Barta bounds for the 2pσ level of PH¹⁵⁺ at R = 0.6

An electron in ℝ³ has H = −½Δ − 15/r_A − 1/r_B in atomic units, with A and B fixed 0.6 apart. With ξ = (r_A+r_B)/0.6 and η = (r_B−r_A)/0.6, 2pσ is f(ξ)g(η), where f has no node and g has one node. We enclose its energy E without any integral.

Bounds are rounded outwards (lower ones down, upper ones up). Gaps come from the printed bounds.

For E = −(50/9)p², 2r_Ar_B(H−E) acts on fg as the sum of
X = −(ξ²−1)∂² − 2ξ∂ + p²(ξ²−1) − 9.6ξ and Y = −(1−η²)∂² + 2η∂ + p²(1−η²) − 8.4η.
X's lowest eigenvalue α and Y's second β grow with p and cancel at 2pσ, so α + β ≥ 0 at some p proves E ≥ −(50/9)p². Barta's inequality, applied between the nodes, keeps them within the ranges of Xf/f and Yg/g for trial functions with the right numbers of nodes. These ratios have poles unless Xf and Yg vanish at the nodes.

From below, take p = 2.36, t = (ξ−1)/(ξ+1) in [0,1), and f = (ξ+1)^(1.04) e^(−2.36ξ)h(t). Then Xf/f has the term (4.72×2.04 − 9.6)ξ ≥ 0.0288, and the rest is −5.9488 − 1.0816t − [t(1−t)²h″ + (1 − 9.36t − 1.08t²)h′]/h. Put h = exp(∫v dt) with v = 0.11. That makes the rest
−6.0588 − 0.0641t + 0.143t² − 0.0121t³,
whose turning and end values are −6.0588 at t = 0, −6.0661 at 0.23 and −5.9920 at 1. Adding the ξ term's 0.0288, α ≥ −6.038.
Put g = (η−0.8)exp(∫v dη) with v = ℓ + (η−0.8)(0.14 − 0.15η), where ℓ ≈ 2.2222 has the least degree that makes Yg vanish at 0.8. Then Yg/g = 5.5696 − 8.4η − 5.5696η² − (1−η²)(4.7130 + 0.7973η − 0.5655η² − 0.078η³ + 0.0225η⁴) + 2η(2.1102 + 0.26η − 0.15η²) − (−5.2756 − 4.7444η − 0.28η² + 0.3η³), the last bracket coming from differentiating the factor (η−0.8). That is
6.1321 − 0.2324η + 0.5089η² + 0.2753η³ − 0.5880η⁴ − 0.078η⁵ + 0.0225η⁶,
whose turning and end values are 6.1107 at η = −1, 6.3284 at −0.64, 6.1071 at 0.21, 6.1616 at 0.70 and 6.0404 at 1. So β ≥ 6.040, α + β ≥ 0.002, and E ≥ −(50/9)(2.36)² ≥ −30.95. Here and below, coefficients are shown rounded, but each step and value uses the exact ones.

From above, take p = 2.33, and f = (ξ+1)^(1.06) e^(−2.33ξ)h(t). Then Xf/f has the term (4.66×2.06 − 9.6)ξ ≤ −0.0004, and the rest is −5.9996 − 1.1236t − [t(1−t)²h″ + (1 − 9.2t − 1.12t²)h′]/h. Put h = exp(∫v dt) with v = 0.11. That makes the rest
−6.1096 − 0.1237t + 0.1474t² − 0.0121t³,
whose turning and end values are −6.1096 at t = 0, −6.1365 at 0.44 and −6.0980 at 1. Adding the ξ term's −0.0004, α ≤ −6.098.
Put g = (η−0.8)exp(∫v dη) with v = ℓ + (η−0.8)(0.09 − 0.05η), where ℓ ≈ 2.2222 has the least degree that makes Yg vanish at 0.8. Then Yg/g = 5.4289 − 8.4η − 5.4289η² − (1−η²)(4.7535 + 0.4591η − 0.1981η² − 0.013η³ + 0.0025η⁴) + 2η(2.1502 + 0.13η − 0.05η²) − (−5.3756 − 4.5444η − 0.18η² + 0.1η³)
= 6.0510 − 0.0142η − 0.0373η² + 0.2721η³ − 0.2006η⁴ − 0.013η⁵ + 0.0025η⁶,
whose turning and end values are 5.5707 at η = −1, 6.0518 at −0.09, 6.0485 at 0.22, 6.0696 at 0.83 and 6.0604 at 1. So β ≤ 6.070, α + β ≤ −0.028, and E ≤ −(50/9)(2.33)² ≤ −30.16.

At p = 2.36, α's floor −6.038 becomes −7.01 without the coefficient 0.11. At p = 2.36, β's floor 6.040 becomes 3.02 with the node 0.8 at 0.75, 3.19 with the node 0.8 at 0.85, 5.60 without the coefficient 0.14 and 5.57 without the coefficient −0.15. Without (ξ+1)^(1.04), Xf/f would fall like −4.88ξ and give no bound.

Tuning p, the nodes and the polynomials in the two exponents, of the listed degrees in t and η, gives these bounds on E. It starts from a fit to the finite-difference results below. The slack is how far the floors lie under α and β at the true p.
degrees | lower | upper | gap/(−E) | slack under α, β | time
0, 1 | −42.8 | −29.5 | 44% | 1, 0.8 | 40 ms
0, 2 | −35.3 | −29.8 | 18% | 1, 0.2 | 60 ms
1, 3 | −30.67 | −30.35 | 1.1% | 0.001, 0.04 | 80 ms
1, 4 | −30.53 | −30.40 | 0.43% | 0.001, 0.01 | 0.1 s
2, 5 | −30.481 | −30.467 | 0.046% | 0.0001, 0.002 | 0.1 s
3, 7 | −30.47357 | −30.47325 | 0.0011% | <10⁻⁶, 3×10⁻⁵ | 0.1 s
4, 9 | −30.473472 | −30.473406 | 0.00022% | <10⁻⁶, 7×10⁻⁶ | 0.2 s

Finite differences, uncertified, give E ≈ −30.4734 and α = −β ≈ −6.083, with g vanishing at η ≈ 0.800.